Bounds on the magnetization of the periodic Anderson model on the zigzag ladder at n = 2

Spin-½ electrons move on an infinite one-dimensional lattice. Each site i also has a second orbital, labelled i′. The bonds are of two types:
  α (first neighbours): j–(j+1), with t = 1
  β (second neighbours): j–(j+2), with t = 0.3
Each site has four bonds.

  H = −Σ_bonds t T_ij + Σ_sites [U₂ d_i′ − v T_ii′],

with T_ij = Σ_σ (c†_iσ c_jσ + h.c.), n_i = n_i↑ + n_i↓ and d_i = n_i↑ n_i↓. Here U₂ = 4 and v = 2. There are n = 2 electrons per site. Let m be twice the total Sᶻ per site, and e(m) the lowest energy per site at that m. How large can m be in a ground state, with and without a field term −b m?

Bounds are rounded outwards (lower ones down, upper ones up), and the lines' intercepts down. Percentages come from the printed numbers, and the percentage of saturation is rounded up.

Lower bounds come from Anderson's argument. In a symmetry-averaged state equivalent terms have equal means, so one cell of H − μ Σ (n_i + n_i′) − 2bSᶻ has the same mean as any cluster operator h with the same total coefficient for each type of term. That mean is at least the lowest level of h over all particle numbers, or the sum of these if several clusters share h. The coefficients are optimized on the sites 0 1 (I) and 0 2 (II), and then on 0 1 2, there with T_ij and S_i·S_j allowed on further pairs (S_i the spin at i), in 0.7 s a point. Upper bounds are from matrix-product states of bond dimension up to 56. The gap between the two is given relative to the energy 0.225 that the lowest trial state gains over uncorrelated sites, filled at random so as to minimize just the on-site terms. These have energy −3.419.

At m = 1/2, with sites numbered from 1 as listed, the coefficients on two sites, at μ = 0.63 and b = 0.71, round to
  h on I = −1.54(T_11′ + T_22′)/2 − T_12 + 3.08(d_1′ + d_2′)/2 − 0.45(n_1 + n_2)/2 − 0.45(n_1′ + n_2′)/2 − 1.09(Sᶻ_1 + Sᶻ_2)/2 − 1.09(Sᶻ_1′ + Sᶻ_2′)/2.
  h on II = −0.46(T_11′ + T_22′)/2 − 0.3 T_12 + 0.92(d_1′ + d_2′)/2 − 0.18(n_1 + n_2)/2 − 0.18(n_1′ + n_2′)/2 − 0.33(Sᶻ_1 + Sᶻ_2)/2 − 0.33(Sᶻ_1′ + Sᶻ_2′)/2.
With 0, 1, 2, … electrons the lowest levels are about 0.00, −1.92, −3.26, −4.097, −4.099, −3.73, −2.66, −0.85, 1.28 on I; 0.00, −0.60, −1.02, −1.295, −1.320, −1.23, −0.93, −0.42, 0.20 on II. The proved minima give e ≥ −4.0995 − 1.3200 + 0.63 × 2 + 0.71 × 0.5 ≥ −3.805. A separate certificate, not shown, has less rounded coefficients, and its own minima over all particle numbers give −3.804.

At m = 3/2, the coefficients on two sites, at μ = 0.26 and b = 3.45, round to
  h on I = −0.96(T_11′ + T_22′)/2 − T_12 + 1.96(d_1′ + d_2′)/2 − 0.11(n_1 + n_2)/2 − 0.13(n_1′ + n_2′)/2 − 4.82(Sᶻ_1 + Sᶻ_2)/2 − 3.28(Sᶻ_1′ + Sᶻ_2′)/2.
  h on II = −1.04(T_11′ + T_22′)/2 − 0.3 T_12 + 2.04(d_1′ + d_2′)/2 − 0.15(n_1 + n_2)/2 − 0.13(n_1′ + n_2′)/2 − 2.08(Sᶻ_1 + Sᶻ_2)/2 − 3.62(Sᶻ_1′ + Sᶻ_2′)/2.
The levels are about 0.00, −2.41, −3.56, −4.290, −4.290, −4.274, −2.85, −0.99, 1.48 on I; 0.00, −1.45, −2.71, −3.117, −3.132, −3.130, −2.59, −0.58, 1.48 on II. The proved minima give e ≥ −4.2903 − 3.1316 + 0.26 × 2 + 3.45 × 1.5 ≥ −1.727. A separate certificate with less rounded coefficients gives −1.725.

The table's other lower bounds, including all those on 3 sites, come from separate certificates that are not shown. Unless stated otherwise, what follows uses the better lower bound in each row. Full polarization is m = 2. Each certificate holds at every m, as a line of slope b below e(m).
m | lower bound, 2 sites | lower bound, 3 sites | upper bound | gap | the better bound's line
0 | −4.157 | −3.755 | −3.644 | 49% | −3.755
1/2 | −3.804 | −3.220 | −3.074 | 65% | −3.763 + 1.086m
2/3 | −3.686 | −3.039 | −2.875 | 73% | −3.772 + 1.099m
1 | −3.450 | −2.556 | −2.423 | 59% | −4.087 + 1.531m
4/3 | −2.300 | −2.019 | −1.804 | 96% | −4.795 + 2.082m
3/2 | −1.725 | −1.515 | −1.413 | 45% | −6.057 + 3.028m
The fully polarized state is a single product state, with e(2) = 0 exactly.

Without a field, no line may lie above a trial energy at the ground state's m. Here the state with m = 0 reaches −3.644, so m ≤ (−3.644 + 3.763)/1.086 ≤ 0.11. That is 6% of saturation at most. By convexity and spin reversal e(0) is the minimum, so full polarization costs at least 0.000 + 3.644 = 3.644 and at most 0.000 + 3.755 = 3.755 per site. To beat the state with m = 3/2, saturation needs b ≥ (0.000 + 1.413)/0.5 ≥ 2.826.

In a field, m minimizes e − bm. A line a + sm and a trial value Φ of e − bm then require a + (s − b)m ≤ Φ.
  At b = 0.6 the state with m = 0 reaches −3.644, so m ≤ (−3.644 + 3.763)/(1.086 − 0.6) ≤ 0.25.
  At b = 1.2 the state with m = 2/3 reaches −3.675, so m ≤ (−3.675 + 4.087)/(1.531 − 1.2) ≤ 1.25.
  At b = 1.8 the state with m = 1 reaches −4.223, so m ≥ (−4.223 + 3.763)/(1.086 − 1.8) ≥ 0.64 and m ≤ (−4.223 + 6.057)/(3.028 − 1.8) ≤ 1.50.
  At b = 2.4 the state with m = 3/2 reaches −5.013, so m ≥ (−5.013 + 4.087)/(1.531 − 2.4) ≥ 1.06 and m ≤ (−5.013 + 6.057)/(3.028 − 2.4) ≤ 1.67.

Convexity also brackets the field that holds a given m between chords:
  m = 1/2: b ≥ (−3.220 + 3.644)/0.5 ≥ 0.84 and b ≤ (−2.423 + 3.220)/0.5 ≤ 1.60
  m = 2/3: b ≥ (−3.039 + 3.644)/(2/3) ≥ 0.90 and b ≤ (−2.423 + 3.039)/(1/3) ≤ 1.85
  m = 1: b ≥ (−2.556 + 3.644) ≥ 1.08 and b ≤ (−1.804 + 2.556)/(1/3) ≤ 2.26
  m = 4/3: b ≥ (−2.019 + 2.875)/(2/3) ≥ 1.28 and b ≤ (0.000 + 2.019)/(2/3) ≤ 3.03
  m = 3/2: b ≥ (−1.515 + 2.423)/0.5 ≥ 1.81 and b ≤ (0.000 + 1.515)/0.5 ≤ 3.03